The vertical singlet–triplet gap of CCO, by partitioning

CCO is linear, in the order C–C′–O along z. It has C–C′ = 1.36 Å and C′–O = 1.17 Å. Ĥ is the Coulomb Hamiltonian of 14 electrons (6 more are frozen) in 10 orbitals: 4σ² 5σ² 6σ² 1π⁴ 7σ² 2π² of Hartree–Fock (ROHF) in cc-pVDZ, and the lowest 2 of the 4 virtual combinations closest to the STO-3G space. Its rounded integrals define a finite-basis problem, not the continuum one. Energies are in mEh, with totals counted from E(ROHF) = −150.467 Eh. The spin-averaged Fock levels are 4σ −1516 (67% on O), 5σ −1041 (51% on C′), 6σ −782 (85% on O), 1π −656 (69% on O), 7σ −492 (91% on C), 2π −206 (68% on C) and 3π 288 (52% on C′). Percentages are uncertified weights of orbitals on atoms and, below, of vectors in excitations i → a of the ROHF determinant (only the largest are listed). The active orbitals are then relaxed to minimize the mean energy of the two states below (CASSCF), and keep their names.

Bound G = E(triplet) − E(singlet) between the lowest states of each spin in these orbitals (labels in C₂v), from growing sets of perturbatively selected configurations. Bounds are rounded outwards. Widths are taken from the printed bounds; other table entries, intermediate steps and diagnostics use unrounded values.

As an exception, the bounds on G come from the printed bounds on the two energies. The Ritz bound U is rounded up.

Each set starts from the heaviest configuration in its spin's lowest state, as found by an untimed diagonalization. The kept configurations give a Ritz bound U, with residual r. Replacing Ĥ's block among the others by anything smaller gives a lower bound, as a small Schur complement. Two choices are a flat floor q, and a scaled diagonal U + κ(D − U), with D each configuration's mean energy. The best q and κ are found from that whole block, and proved by Cholesky factorizations. For small r, the scaled bound is usually about U − e₂/κ, where e₂ = Σr²/(D − U) is the second-order correction.

The singlet (1308 ¹A₁ states) starts from another filling of 2π². Left outside is a state that is 88% other fillings of 2π², too low for a useful κ. With a residual norm of 364.54 and q = −50, the flat bound is 5.02 − √(55.02² + 364.54²) ≈ −363.7.
kept | ms | U | ‖r‖ | q | flat bound | e₂ | κ | scaled bound | state that limits κ
1 | 370 | 60.1 | 365 | −50 | −363.7 | – | – | – | 88% other fillings of 2π²
6 | 720 | 19.2 | 290 | 208 | −241.3 | 69.7 | 0.33 | −167.3 | 56% 1π → 2π
25 | 710 | −34.6 | 165 | 288 | −155.3 | 16.7 | 0.44 | −100.8 | 27% 1π → 2π
87 | 680 | −48.9 | 89.7 | 656 | −80.6 | 4.24 | 0.52 | −76.5 | 30% 6σ² → 2π 3π
242 | 740 | −54.0 | 49.5 | 745 | −58.9 | 1.02 | 0.59 | −56.3 | 28% 6σ² 1π → 2π² 3π
589 | 1400 | −55.055 | 13.2 | 1184 | −55.209 | 0.0560 | 0.69 | −55.142 | 12% 6σ² 1π³ → 2π 3π⁴
With 242 kept, the scaled bound is 1.2 under the uncertified −55.114, and the flat one 3.8. Plain U − e₂ is no bound: with 6 kept it gives −50.5, above that −55.114.

The triplet (1746 ³A₂ states) starts from ROHF's occupations. Its largest second-order terms are 43.6 (1π² → 3π²), 21.0 (1π² → 2π 3π) and 13.1 (1π → 3π). With a residual norm of 343.34 and q = 144, the flat bound is 74.39 − √(69.61² + 343.34²) ≈ −276.0.
kept | ms | U | ‖r‖ | q | flat bound | e₂ | κ | scaled bound | state that limits κ
1 | 2900 | 4.8 | 343 | 144 | −276.0 | 102 | 0.30 | −203.3 | 73% 1π → 2π
10 | 3200 | −14.9 | 286 | 145 | −244.9 | 73.4 | 0.33 | −175.2 | 73% 1π → 2π
28 | 3000 | −60.0 | 174 | 264 | −198.5 | 24.0 | 0.55 | −104.2 | 46% 2π → 3π
106 | 2600 | −81.7 | 83.2 | 479 | −98.4 | 3.40 | 0.59 | −88.3 | 26% 6σ² 1π → 2π² 3π
310 | 2300 | −84.63 | 34.1 | 851 | −86.01 | 0.454 | 0.61 | −85.42 | 26% 6σ² 1π → 2π² 3π
789 | 5000 | −85.034 | 12.7 | 1136 | −85.174 | 0.0515 | 0.69 | −85.113 | 25% 6σ² 1π² → 2π 3π³
With 310 kept, the scaled bound is 0.33 under the uncertified −85.089, and the flat one 0.92. Plain U − e₂ is no bound: with 28 kept it gives −84.0, above that −85.089. Ignoring the signs outside the kept 310, as Gershgorin's discs do, would cut κ from 0.61 to −0.19.

Factorizations show that no other symmetry of either spin in this space falls below its bound. Row by row, with the better lower bound, G lies in [−263.4, 368.5], [−194.4, 152.4], [−69.6, 40.8], [−39.4, −5.2], [−31.42, −28.33] and [−30.058, −29.892]. The last is [−0.8180, −0.8134] eV, with a width of 0.55% of the uncertified |G| = 29.98 mEh. In this space the triplet is lower, as row 4 is the first to show.

Varying C–C′, with new orbitals and about 45% kept:
C–C′ | singlet | energy | triplet | energy | G
1.20 Å | ¹A₁, 90% other fillings of 2π² | [−24.196, −24.136] | ³A₂, 91% ROHF's occupations | [−52.721, −52.659] | [−28.585, −28.463]
1.36 Å | ¹A₁, 90% other fillings of 2π² | [−55.142, −55.055] | ³A₂, 92% ROHF's occupations | [−85.113, −85.034] | [−30.058, −29.892]
1.60 Å | ¹A₁, 92% other fillings of 2π² | [−25.020, −24.928] | ³A₂, 93% ROHF's occupations | [−62.779, −62.695] | [−37.851, −37.675]
1.80 Å | ¹A₁, 93% other fillings of 2π² | [1.312, 1.358] | ³A₂, 94% ROHF's occupations | [−45.875, −45.837] | [−47.233, −47.149]
2.20 Å | ¹A₁, 94% other fillings of 2π² | [12.957, 12.964] | ³A₂, 94% ROHF's occupations | [−42.356, −42.348] | [−55.320, −55.305]

So G falls at each step from 1.20 Å to 2.20 Å.